Building a superpotential for a stretched-exponential well in two dimensions, one function at a time

In the continuum in two dimensions, H = −∇² + V(r) (ħ = 1, mass ½), with V(r) = −e^(−√r). Bound the lowest level E with m = 0 by factorizing H. Errors are relative to the binding energy.

Bounds are rounded outwards (lower ones down, upper ones up). Errors come from the printed numbers, unless stated otherwise.

For m = 0 and any φ(r), let A = d/dr − 1/(2r) + φ. On reduced radial functions H = A†A + L, where L = V + φ′ + φ/r − φ², so E ≥ inf L (Barta), as A†A ≥ 0. If the solution of Au = 0 has a finite norm and energy, it gives the upper bound ⟨L⟩. Maximizing inf L is a convex problem. Of 27 candidate terms, each step adds the one that does best and can be rounded and proved in interval arithmetic, with near ties going to the shorter formula. A few of the others, picked by rank, are compared with it, using unrounded and uncertified optima. The tables give each step's bounds, L at a few radii, and the time to round and prove the lower bound. Errors are measured from the middle of the node count's interval.

1. Alone, a constant leaves an error of 42%. Using r/√(1 + r²) instead would make it about the same, and using r e^(−0.5r) instead would make it 1.4 times as large. With φ = 0.3, L = 0.3/r − 0.09 − e^(−√r) ≥ −0.186, tightest at r ≈ 1.7. Here u = √r exp(−0.3r).
2. Adding e^(−0.5r) removes 90% of the error. That gain would be 94% as large with r/√(4 + r²), 86% with r/(25 + r²) and under 1% with 1/√r. With φ = 0.345 − 0.256e^(−0.5r), L = 0.345/r − 0.119025 − e^(−√r) − 0.256e^(−0.5r)/r + 0.30464e^(−0.5r) − 0.065536e^(−r) ≥ −0.1369, tightest at r ≈ 0.90 and 4.4. Here u = √r exp(−0.345r − 0.512e^(−0.5r)).
3. Adding 1/(1 + r) removes 69% of the error. That gain would be 95% as large with r/(1 + r²), 45% with r e^(−0.25r²) and under 1% with 1/√r. With φ = 0.36 − 0.14e^(−0.5r) − 0.206/(1 + r), L = 0.36/r − 0.1296 − 0.206/(r(1 + r)) + 0.14832/(1 + r) − e^(−√r) − 0.14e^(−0.5r)/r + 0.1708e^(−0.5r) + 0.163564/(1 + r)² − 0.05768e^(−0.5r)/(1 + r) − 0.0196e^(−r) ≥ −0.133, tightest at r ≈ 0.38 and 3.2.
4. Adding r e^(−0.1r) removes 84% of the error. That gain would be 98% as large with r/(100 + r²). With φ = 0.326 − 0.07e^(−0.5r) − 0.2476/(1 + r) + 0.01359r e^(−0.1r), φ′ = 0.035e^(−0.5r) + 0.2476/(1 + r)² + 0.001359(10 − r)e^(−0.1r) and L ≥ −0.1315, tightest at r ≈ 1.5 and 4.9.
5. Adding r/(1 + r²) removes 48% of the error. That gain would be 97% as large with r e^(−0.2r). With φ = 0.329 − 0.04e^(−0.5r) − 0.2823/(1 + r) + 0.01443r e^(−0.1r) − 0.00993r/(1 + r²), φ′ = 0.02e^(−0.5r) + 0.2823/(1 + r)² + 0.001443(10 − r)e^(−0.1r) + 0.00993(1 + r)(r − 1)/(1 + r²)² and L ≥ −0.13136, tightest at r ≈ 0.56, 2.1 and 6.2.

A validated node count gives −0.131208486 < E < −0.131208485.
step | lower | error | upper | error | L(0.2) | L(1.3) | L(2.9) | L(5.4) | L(10) | time
1 | −0.186 | 42% | −0.1248 | 4.9% | 0.771 | −0.179 | −0.169 | −0.132 | −0.102 | 6 ms
2 | −0.1369 | 4.3% | −0.13102 | 0.14% | 0.0304 | −0.1350 | −0.1351 | −0.1360 | −0.1250 | 30 ms
3 | −0.133 | 1.4% | −0.131176 | 0.025% | −0.1285 | −0.1314 | −0.1328 | −0.1306 | −0.1219 | 50 ms
4 | −0.1315 | 0.22% | −0.1312070 | 0.0011% | −0.13126 | −0.13146 | −0.13136 | −0.13148 | −0.12936 | 0.1 s
5 | −0.13136 | 0.12% | −0.13120797 | 0.00039% | −0.13126 | −0.13124 | −0.13130 | −0.13132 | −0.13039 | 0.2 s

Refitting without one term multiplies the final unrounded error by 88 (a constant), 2.3 (e^(−0.5r)), 13 (1/(1 + r)), 11 (r e^(−0.1r)) and 2.0 (r/(1 + r²)). At step 5 the dual optimum (uncertified), the lowest-energy distribution that these terms can't rule out, puts probabilities 0.024, 0.062, 0.567 and 0.347 at r ≈ 0.258, 0.542, 2.16 and 5.87. Its ⟨r⟩ ≈ 3.30 and ⟨V⟩ ≈ −0.205 compare with the true 3.35 and −0.205.